Certifying the spin gap of an acyclic C₁₂H₁₄ non-Kekulé diradical in the Hubbard model

The molecule is C₁₂H₁₄, with the SMILES [CH2]C(=C)C(=C)C(=C)C(=C)C([CH2])=C. Its 12 carbons, numbered in that order, have one π orbital each, and the 11 bonds are 1–2–3, 4–5, 6–7, 8–9, 10–11, 2–4, 4–6, 6–8, 8–10 and 10–12. The Hamiltonian is H = −t Σ hᵢⱼ + U Σ nᵢ↑nᵢ↓, where hᵢⱼ = Σσ (c†ᵢσ cⱼσ + h.c.) hops along a bond. Here t = 1 and U = 6, so energies are in units of t.

For 12 π electrons in this finite lattice model, E(S) is the lowest energy with total spin S. Which spin lies lowest, and by how much?

Bounds are rounded outwards (lower ones down, upper ones up). Gaps and ratios come from the rounded numbers.

The Hückel levels are ±2.264, ±1.848, ±1.279, ±0.765, ±0.488 and 0 (twice), so 12 free electrons leave an open shell, with two in the two orbitals at 0. That level is spanned by |1⟩ − |3⟩ and |11⟩ − |12⟩, which share no atom. Atoms 1, 3, 4, 7, 8, 11 and 12 form one sublattice, against five in the other, so Lieb's theorem gives S = 1, but not the size of the gap. The table has the first four of the seven possible spins.

S | multiplets | free electrons | E(S) ≤ (Lanczos vector)
0 | 226,512 | −13.29 | −4.4858
1 | 382,239 | −13.29 | −4.4915
2 | 196,625 | −12.31 | −4.1699
3 | 44,044 | −10.78 | −3.7155

The trial states suggest Δ = E(0) − E(1) ≈ 0.0057, but a positive lower bound on Δ needs a lower bound on E(0) above −4.4915. We minimize ⟨H⟩ over moments for which ⟨A†B⟩ is a positive semidefinite matrix, and verify the dual solution in interval arithmetic. The sector enters as ⟨A†Z⟩ = 0 for Z = Σnᵢ − 12 and the total Sᶻ − S and S⁺, which annihilate a multiplet's top state. Moments are averaged over particle–hole conjugation and the eight permutations of the atoms that preserve H. Rung 0 draws A and B from 1, cᵢσ, nᵢ, nᵢ↑nᵢ↓, cᵢ↑cᵢ↓ and the spins Sᵢ, and each later rung adds a family, all together with adjoints, spin-rotated images and i ↔ j.

rung | added | moments | seconds | E(0) ≥ | E(1) ≥ | Δ ≥ | Δ ≤
0 | – | 123 and 215 | 0.2 | −13.2892 | −13.2892 | −8.7977 | 8.8034
1 | nᵢ↓cᵢ↑ on the 12 atoms | 157 and 288 | 0.3 | −5.6572 | −5.4522 | −1.1657 | 0.9664
2 | Sᶻᵢcⱼ↑ + S⁻ᵢcⱼ↓ on the 11 bonds | 263 and 522 | 0.7 | −4.9189 | −4.8161 | −0.4274 | 0.3303
3 | Sᶻᵢcₖ↑ + S⁻ᵢcₖ↓ on the 15 pairs i, k two bonds apart | 513 and 1053 | 3.2 | −4.6166 | −4.6048 | −0.1251 | 0.1190
4 | nᵢcⱼ↑ on the 11 bonds | 732 and 1530 | 7.0 | −4.6077 | −4.5959 | −0.1162 | 0.1101
5 | c†c and cc on all 66 pairs (the D, Q and G conditions) | 1408 and 3374 | 52 | −4.5987 | −4.5863 | −0.1072 | 0.1005
6 | Sᵢ×Sⱼ on the 11 bonds | 1512 and 3794 | 76 | −4.5902 | −4.5803 | −0.0987 | 0.0945
7 | three-site density matrices, ρ ⪰ 0 on the 15 connected triples | 1638 and 4087 | 95 | −4.5671 | −4.5597 | −0.0756 | 0.0739

No rung proves Δ > 0: the last leaves 0.0813 between the bounds on E(0), which is 14 times the expected gap. The differences of each rung's two lower bounds, −0.2050, −0.1028, −0.0118, −0.0118, −0.0124, −0.0099 and −0.0074 from rung 1 on, are only estimates, and rungs 1, 2, 3, 4, 5, 6 and 7 have the sign opposite to the trial states'.

Fixing Sᶻ = 0 alone could never prove this order, since the triplet has such a component too. At rung 4 the bound with no condition on the spin is −4.6209, against −4.6077 for S = 0.

Some uncertified moments at rung 7, beside the symmetry-averaged trial states', are:

moment | S = 0, optimum | S = 0, trial | S = 1, optimum | S = 1, trial
⟨Sᶻ₁⟩ | 0.000 | 0.000 | 0.309 | 0.321
⟨Sᶻ₂⟩ | 0.000 | 0.000 | −0.129 | −0.138
⟨Sᶻ₄⟩ | 0.000 | 0.000 | 0.071 | 0.075
⟨Sᶻ₅⟩ | 0.000 | 0.000 | −0.076 | −0.089
⟨Sᶻ₆⟩ | 0.000 | 0.000 | −0.057 | −0.057
⟨Sᶻ₇⟩ | 0.000 | 0.000 | 0.090 | 0.079
⟨h₁₂⟩ | 0.793 | 0.796 | 0.792 | 0.796
⟨h₂₄⟩ | 0.550 | 0.493 | 0.545 | 0.503
⟨h₄₅⟩ | 0.962 | 0.994 | 0.957 | 0.985
⟨h₄₆⟩ | 0.579 | 0.512 | 0.583 | 0.521
⟨h₆₇⟩ | 0.951 | 0.989 | 0.944 | 0.979
electrons per orbital at −0.765 | 1.477 | 1.475 | 1.472 | 1.469
electrons per orbital at −0.488 | 1.380 | 1.398 | 1.372 | 1.390
electrons per orbital at 0.000 | 1.000 | 1.000 | 1.000 | 1.000
electrons per orbital at 0.488 | 0.620 | 0.602 | 0.628 | 0.610

For other values of U the first rungs give these lower bounds on Δ.

U | E(1) ≤ | E(0) ≤ | difference | rung 1 | rung 2 | rung 3 | rung 4
1 | −10.801 | −10.800 | 0.001 | −0.298 | −0.097 | −0.028 | −0.026
2 | −8.816 | −8.815 | 0.001 | −0.623 | −0.223 | −0.074 | −0.069
4 | −6.093 | −6.088 | 0.005 | −1.051 | −0.394 | −0.129 | −0.120
8 | −3.508 | −3.503 | 0.005 | −1.129 | −0.400 | −0.103 | −0.095
16 | −1.830 | −1.826 | 0.004 | −0.779 | −0.248 | −0.039 | −0.035